Bounds on ground-state correlations in the t–J model on the distorted diamond chain at n = 2/3

Spin-½ electrons move on an infinite one-dimensional lattice with sites A, B and C in each cell, and the operators c are projected so that no site is doubly occupied. Each cell's bonds, with the far end's cell offset in brackets, are of two types:
  α (strong sides): A–B, C–A(1), with t = 1, J = 0.4
  β (weak sides): A–C, B–A(1), with t = 0.3, J = 0.04
Coordination numbers are 4 for A, and 2 for B and C.

  H = Σ_bonds [−t T_ij + J(S_i·S_j − (1/4) n_i n_j)],

with T_ij = Σ_σ (c†_iσ c_jσ + h.c.), n_i = n_i↑ + n_i↓ and S_i the spin at i. There are n = 2/3 electrons per site, or 2 per cell, and e is the ground-state energy per site. What can be proved about ⟨n(A0) n(C0)⟩ and ⟨T(A0,B0)⟩ and about other local means, in any ground state averaged over the translations and point symmetries of H? Sites are named by position, so B1 is site B of cell 1.

Bounds and proved ranges are rounded outwards (lower ends down, upper ends up), and a tiny safety margin can shift even round values. Percentages and ratios come from the printed numbers.

Averaging also over spin rotations changes none of the means bounded here. The state's expectation values (moments) have the given density, and obey four more kinds of constraint. Minimizing and maximizing a mean over all symmetric moments that do so is a semidefinite program, whose dual certifies the range.

Positivity: ⟨O†O⟩ ≥ 0 for every O on one bond, and for all linear combinations of the following. Operators are taken from windows: those of radius 0 to 3, counted in bonds, around the site B0 hold 1, 3, 8 and 10 sites. The largest supplies c_i. That of radius 2 supplies S_i; n_i; c†_i c_j; c_i c_j; ñ_i c_j; S_i c_j; S_i S_j. Here a pair i, j is a bond; ñ_i = n_i − 2/3. Adjoints and all spin components are included. Positivity is also imposed for all O on the sites A0 B0 C0 A1 B1. These involve 795 moments and give e ≥ −0.56113.

Energy: a ground state lies below every trial state. Uncorrelated sites, filled at random, have energy −22/675. A Fermi sea with one fixed spin direction on each site (a net spin of 0.33 per site) gives e ≤ −0.48207. Matrix-product states of bond dimension 16 and 40 give e ≤ −0.55581 and −0.55585. So the moments' energy is held below −0.55585.

Stationarity: ⟨[H, O]⟩ = 0 for every number-conserving O. A search among O of low degree gave 13 independent equations with no new moments, raising the bound to −0.56104. Examples follow. We write S_ij = ½ c†_i σ c_j + h.c. (σ being the Pauli matrices).
O = Σ_σ c†_iσ c_jσ − h.c., with i = B1, j = A1, gives after merging equivalent terms
  −2⟨n(A1)⟩ + 2⟨n(B1)⟩ + 0.3⟨T(B1,C1)⟩ − 0.3⟨T(A1,A2)⟩ + 0.3⟨T(B0,B1)⟩ + ⟨T(C0,B1)⟩ − 0.15⟨n(A1) T(B1,C1)⟩ + 0.01⟨n(C1) T(A1,B1)⟩ + 0.6⟨S(A1)·S(B1,C1)⟩ − 0.04⟨S(C1)·S(A1,B1)⟩ + 0.15⟨n(B1) T(A1,A2)⟩ − 0.01⟨n(A2) T(A1,B1)⟩ − 0.6⟨S(B1)·S(A1,A2)⟩ + 0.04⟨S(A2)·S(A1,B1)⟩ + 0.01⟨n(B0) T(A1,B1)⟩ − 0.15⟨n(A1) T(B0,B1)⟩ − 0.04⟨S(B0)·S(A1,B1)⟩ + 0.6⟨S(A1)·S(B0,B1)⟩ + 0.1⟨n(C0) T(A1,B1)⟩ − 0.5⟨n(A1) T(C0,B1)⟩ − 0.4⟨S(C0)·S(A1,B1)⟩ + 2⟨S(A1)·S(C0,B1)⟩ = 0.
Without stationarity, the moments found at the lowest and highest ⟨n(A0) n(C0)⟩ make it 0.24 and −0.21.
O = Σ_σ c†_iσ c_jσ − h.c., with i = C1, j = A1, gives after merging equivalent terms
  −0.6⟨n(A1)⟩ + 0.6⟨n(B1)⟩ + ⟨T(B1,C1)⟩ − ⟨T(A1,A2)⟩ + 0.3⟨T(B0,C1)⟩ + ⟨T(C0,C1)⟩ − 0.5⟨n(A1) T(B1,C1)⟩ + 0.1⟨n(B1) T(A1,C1)⟩ + 2⟨S(A1)·S(B1,C1)⟩ − 0.4⟨S(B1)·S(A1,C1)⟩ + 0.5⟨n(C1) T(A1,A2)⟩ − 0.1⟨n(A2) T(A1,C1)⟩ − 2⟨S(C1)·S(A1,A2)⟩ + 0.4⟨S(A2)·S(A1,C1)⟩ + 0.01⟨n(B0) T(A1,C1)⟩ − 0.15⟨n(A1) T(B0,C1)⟩ − 0.04⟨S(B0)·S(A1,C1)⟩ + 0.6⟨S(A1)·S(B0,C1)⟩ + 0.1⟨n(C0) T(A1,C1)⟩ − 0.5⟨n(A1) T(C0,C1)⟩ − 0.4⟨S(C0)·S(A1,C1)⟩ + 2⟨S(A1)·S(C0,C1)⟩ = 0.
Without stationarity, the moments found at the lowest and highest ⟨n(A0) n(C0)⟩ make it 0.05 and −0.04.

Stability: the state is a ground state of H − μN for some chemical potential μ, so ⟨O†[H − μN, O]⟩ ≥ 0. This is imposed for linear combinations of one-site operators from the window of radius 2. Since μ is unknown, they have to conserve N. For Hermitian O it is the sum rule ⟨[O, [H, O]]⟩ ≥ 0:
  O = n(A0) gives 2⟨T(A0,B0)⟩ + 0.6⟨T(A0,C0)⟩ ≥ 0;
  O = Sᶻ(A0) gives 0.5⟨T(A0,B0)⟩ − (8/15)⟨S(A0)·S(B0)⟩ + 0.15⟨T(A0,C0)⟩ − (4/75)⟨S(A0)·S(C0)⟩ ≥ 0.

The table has the proved ranges as constraints are added, and then as some are weakened again.
constraints | ⟨n(A0) n(C0)⟩ | ⟨T(A0,B0)⟩ | seconds
single bonds and energy | 0.1184 to 0.6546 | 0.441 to 0.708 | <0.1
positivity and energy | 0.3550 to 0.4394 | 0.634 to 0.699 | 6
+ stationarity | 0.3786 to 0.4215 | 0.643 to 0.695 | 5
+ stability | 0.3786 to 0.4215 | 0.643 to 0.695 | 5
all four, with the mean-field ceiling −0.48207 | 0.3314 to 0.4964 | 0.457 to 0.705 | 4
no energy ceiling | 0.2362 to 0.6667 | −0.001 to 0.705 | 4
no energy ceiling and no stability | 0.2358 to 0.6667 | −0.705 to 0.705 | 4
For ⟨n(A0) n(C0)⟩, stationarity narrows the range by 49%. With no ceiling it is 10 times as wide. For ⟨T(A0,B0)⟩, stationarity narrows the range by 20%. With no ceiling it is 14 times as wide, and there stability cuts 50% of the range.

With all constraints, the proved ranges are these, beside uncertified values.
mean | bonds apart | proved range | best trial state | mean field
⟨n(B0)⟩ | 0 | 0.707 to 0.722 | 0.715 | 0.750
⟨n(A0)⟩ | 0 | 0.556 to 0.586 | 0.570 | 0.500
⟨T(A0,B0)⟩ | 1 | 0.643 to 0.695 | 0.685 | 0.691
⟨T(A0,C0)⟩ | 1 | 0.077 to 0.268 | 0.110 | 0.107
⟨T(A0,A1)⟩ | 2 | −0.006 to 0.144 | 0.065 | 0.000
⟨T(B0,C0)⟩ | 2 | −0.070 to 0.246 | 0.035 | −0.150
⟨T(B0,C1)⟩ | 2 | −0.299 to 0.344 | 0.005 | 0.000
⟨T(B0,B1)⟩ | 2 | −0.135 to 0.047 | −0.051 | 0.000
⟨S(A0)·S(B0)⟩ | 1 | −0.214 to −0.156 | −0.207 | 0.064
⟨S(A0)·S(C0)⟩ | 1 | −0.062 to 0.036 | −0.003 | 0.093
⟨S(A0)·S(A1)⟩ | 2 | −0.063 to 0.036 | −0.006 | 0.063
⟨S(B0)·S(C1)⟩ | 2 | −0.309 to 0.250 | −0.002 | 0.141
⟨n(A0) n(C0)⟩ | 1 | 0.3786 to 0.4215 | 0.4036 | 0.3721
⟨n(A0) n(B0)⟩ | 1 | 0.284 to 0.313 | 0.291 | 0.256
⟨n(A0) n(A1)⟩ | 2 | 0.297 to 0.352 | 0.324 | 0.250
⟨n(B0) n(C1)⟩ | 2 | 0.451 to 0.561 | 0.511 | 0.563

The sign of the spin correlation is antiferromagnetic for ⟨S(A0)·S(B0)⟩, and left open for ⟨S(A0)·S(C0)⟩, ⟨S(A0)·S(A1)⟩ and ⟨S(B0)·S(C1)⟩. The ranges prove, for instance, ⟨n(B0)⟩ > ⟨n(A0)⟩, ⟨T(A0,B0)⟩ > ⟨T(A0,C0)⟩, ⟨S(A0)·S(C0)⟩ > ⟨S(A0)·S(B0)⟩ and ⟨n(A0) n(C0)⟩ > ⟨n(A0) n(B0)⟩. They exclude the mean-field value of 10 of these means. The energy itself is known to 0.99% of the 0.52326 gained over the uncorrelated sites: −0.56104 ≤ e ≤ −0.55585.